25 free fermions in a floor plan of eight rectangles

· A B C
D E F ·
G H · ·

The lettered columns are 1, 3, 1 and 1 wide, and the rows, from the top, 3, 2 and 3 high. Spinless fermions fill the lowest 25 levels λₙ of the continuum −∇² in their union, which has hard walls. Bound each level and the total energy. How sharp is Yang's inequality?

Bounds are rounded outwards (lower ones down, upper ones up). Gaps and percentages come from the printed bounds.

With area 37, the Li–Yau bound on the sum is 2π×25²/37 ≥ 106.1. Cutting the region into rectangles, and freeing each side that isn't entirely wall, lowers every level. A rectangle's levels are π² times the sum of (half-waves/length)² along x and y:

piece | size | hard on | levels/π²
ABC | 5×3 | left, right, top | (1/5)² + (1/6)² = 61/900; (2/5)² + (1/6)² = 169/900; (1/5)² + (1/2)² = 29/100; (3/5)² + (1/6)² = 349/900; (2/5)² + (1/2)² = 41/100; (3/5)² + (1/2)² = 61/100; (4/5)² + (1/6)² = 601/900; (1/5)² + (5/6)² = 661/900; (2/5)² + (5/6)² = 769/900; (4/5)² + (1/2)² = 89/100; too high: 1 + (1/6)² = 37/36
DEF | 5×2 | left, right | (1/5)² + 0 = 1/25; (2/5)² + 0 = 4/25; (1/5)² + (1/2)² = 29/100; (3/5)² + 0 = 9/25; (2/5)² + (1/2)² = 41/100; (3/5)² + (1/2)² = 61/100; (4/5)² + 0 = 16/25; (4/5)² + (1/2)² = 89/100; too high: 1 + 0 = 1
GH | 4×3 | left, right, bottom | (1/4)² + (1/6)² = 13/144; (1/2)² + (1/6)² = 5/18; (1/4)² + (1/2)² = 5/16; (1/2)² + (1/2)² = 1/2; (3/4)² + (1/6)² = 85/144; (1/4)² + (5/6)² = 109/144; (3/4)² + (1/2)² = 13/16; too high: (1/2)² + (5/6)² = 17/18

Hard partitions raise every level:

piece | size | levels/π²
ABC | 5×3 | (1/5)² + (1/3)² = 34/225; (2/5)² + (1/3)² = 61/225; (3/5)² + (1/3)² = 106/225; (1/5)² + (2/3)² = 109/225; (2/5)² + (2/3)² = 136/225; (4/5)² + (1/3)² = 169/225; (3/5)² + (2/3)² = 181/225; (1/5)² + 1 = 26/25; (4/5)² + (2/3)² = 244/225; 1 + (1/3)² = 10/9; (2/5)² + 1 = 29/25; too high: (3/5)² + 1 = 34/25
DEGH | 4×5 | (1/4)² + (1/5)² = 41/400; (1/4)² + (2/5)² = 89/400; (1/2)² + (1/5)² = 29/100; (1/2)² + (2/5)² = 41/100; (1/4)² + (3/5)² = 169/400; (3/4)² + (1/5)² = 241/400; (1/2)² + (3/5)² = 61/100; (1/4)² + (4/5)² = 281/400; (3/4)² + (2/5)² = 289/400; (1/2)² + (4/5)² = 89/100; (3/4)² + (3/5)² = 369/400; 1 + (1/5)² = 26/25; (1/4)² + 1 = 17/16; 1 + (2/5)² = 29/25; too high: (3/4)² + (4/5)² = 481/400
F | 1×2 | too high: 1 + (1/2)² = 5/4

Crouzeix–Raviart levels μₙ on triangles of diameter at most h give 1/λₙ ≤ 1/μₙ + (0.1893h)² (Liu). This proves λ₃₁ ≥ 12.6, which lets the Lehmann–Goerisch method turn 30 piecewise polynomial Ritz functions into lower bounds. Level by level, there are four lower bounds and two upper ones:

n | ≥ cut | ≥ enclosing 6×8 box | ≥ Liu | ≥ Lehmann | ≤ Ritz | ≤ partitioned
1 | 0.39 | 0.42 | 0.70 | 0.70684 | 0.70685 | 1.02
2 | 0.66 | 0.89 | 1.11 | 1.11707 | 1.11708 | 1.50
3 | 0.89 | 1.25 | 1.81 | 1.82023 | 1.82024 | 2.20
4 | 1.57 | 1.66 | 2.28 | 2.30340 | 2.30342 | 2.68
5 | 1.85 | 1.71 | 2.52 | 2.54129 | 2.54130 | 2.87
6 | 2.74 | 2.48 | 2.98 | 3.00556 | 3.00557 | 4.05
7 | 2.86 | 2.62 | 3.45 | 3.48681 | 3.48683 | 4.17
8 | 2.86 | 2.74 | 4.00 | 4.04188 | 4.04189 | 4.65
9 | 3.08 | 3.08 | 4.38 | 4.41733 | 4.41735 | 4.79
10 | 3.55 | 3.56 | 4.52 | 4.57065 | 4.57067 | 5.95
11 | 3.82 | 3.85 | 5.19 | 5.25643 | 5.25645 | 5.97
12 | 4.04 | 4.12 | 5.61 | 5.69589 | 5.69593 | 6.03
13 | 4.04 | 4.54 | 6.00 | 6.07861 | 6.07867 | 6.94
14 | 4.93 | 4.93 | 6.28 | 6.36133 | 6.36139 | 7.14
15 | 5.82 | 4.95 | 6.56 | 6.65298 | 6.65303 | 7.42
16 | 6.02 | 5.00 | 6.99 | 7.09814 | 7.09823 | 7.94
17 | 6.02 | 5.77 | 7.37 | 7.49268 | 7.49279 | 8.79
18 | 6.31 | 5.82 | 7.72 | 7.84838 | 7.84850 | 9.11
19 | 6.59 | 6.32 | 8.35 | 8.50035 | 8.50055 | 10.27
20 | 7.24 | 6.64 | 8.60 | 8.77226 | 8.77251 | 10.27
21 | 7.47 | 6.85 | 8.84 | 9.01875 | 9.01896 | 10.49
22 | 8.01 | 7.00 | 9.63 | 9.83004 | 9.83071 | 10.71
23 | 8.43 | 7.47 | 9.98 | 10.16301 | 10.16455 | 10.97
24 | 8.78 | 7.83 | 10.13 | 10.34331 | 10.34455 | 11.45
25 | 8.78 | 8.01 | 10.42 | 10.61730 | 10.61946 | 11.45

Below, bracketing sums the cut and partitioned columns, and the finer Liu row and the last row sum theirs. The other rows are separate runs. Rows with a polynomial degree use Lehmann–Goerisch and Ritz, on meshes that are plain or graded towards the re-entrant corners. Liu's totals are compared with the last upper bound.

method | size | total ≥ | total ≤ | gap/upper | time
bracketing | 3 and 3 pieces | 116 | 169 | 31% | –
Liu, h = 0.75 | 590 edges | 119.7 | – | 19% | 0.1 s
Liu, h = 0.19 | 9704 edges | 145.4 | – | 1.6% | 2.6 s
degree 2 | 183 functions | no bound, as Ritz value 30 is 14.07 | 157.7 | – | 20 ms
degree 3 | 427 functions | 137 | 149 | 8.1% | 50 ms
degree 3, graded | 751 functions | 140.6 | 148.4 | 5.3% | 0.1 s
degree 5, graded | 3061 functions | 147.7405 | 147.7475 | 0.0047% | 0.4 s

In the plane, Yang's second inequality limits each level to three times the mean of those before it. For n = 2 to 25, the Ritz values make that at most 2.13, 2.74, 3.65, 4.47, 5.10, 5.75, 6.43, 7.14, 7.82, 8.41, 9.08, 9.75, 10.4, 11.1, 11.7, 12.3, 12.9, 13.5, 14.1, 14.7, 15.3, 16.0, 16.6, 17.2. It comes closest at n = 3, where Lehmann's bound is 66% of the limit.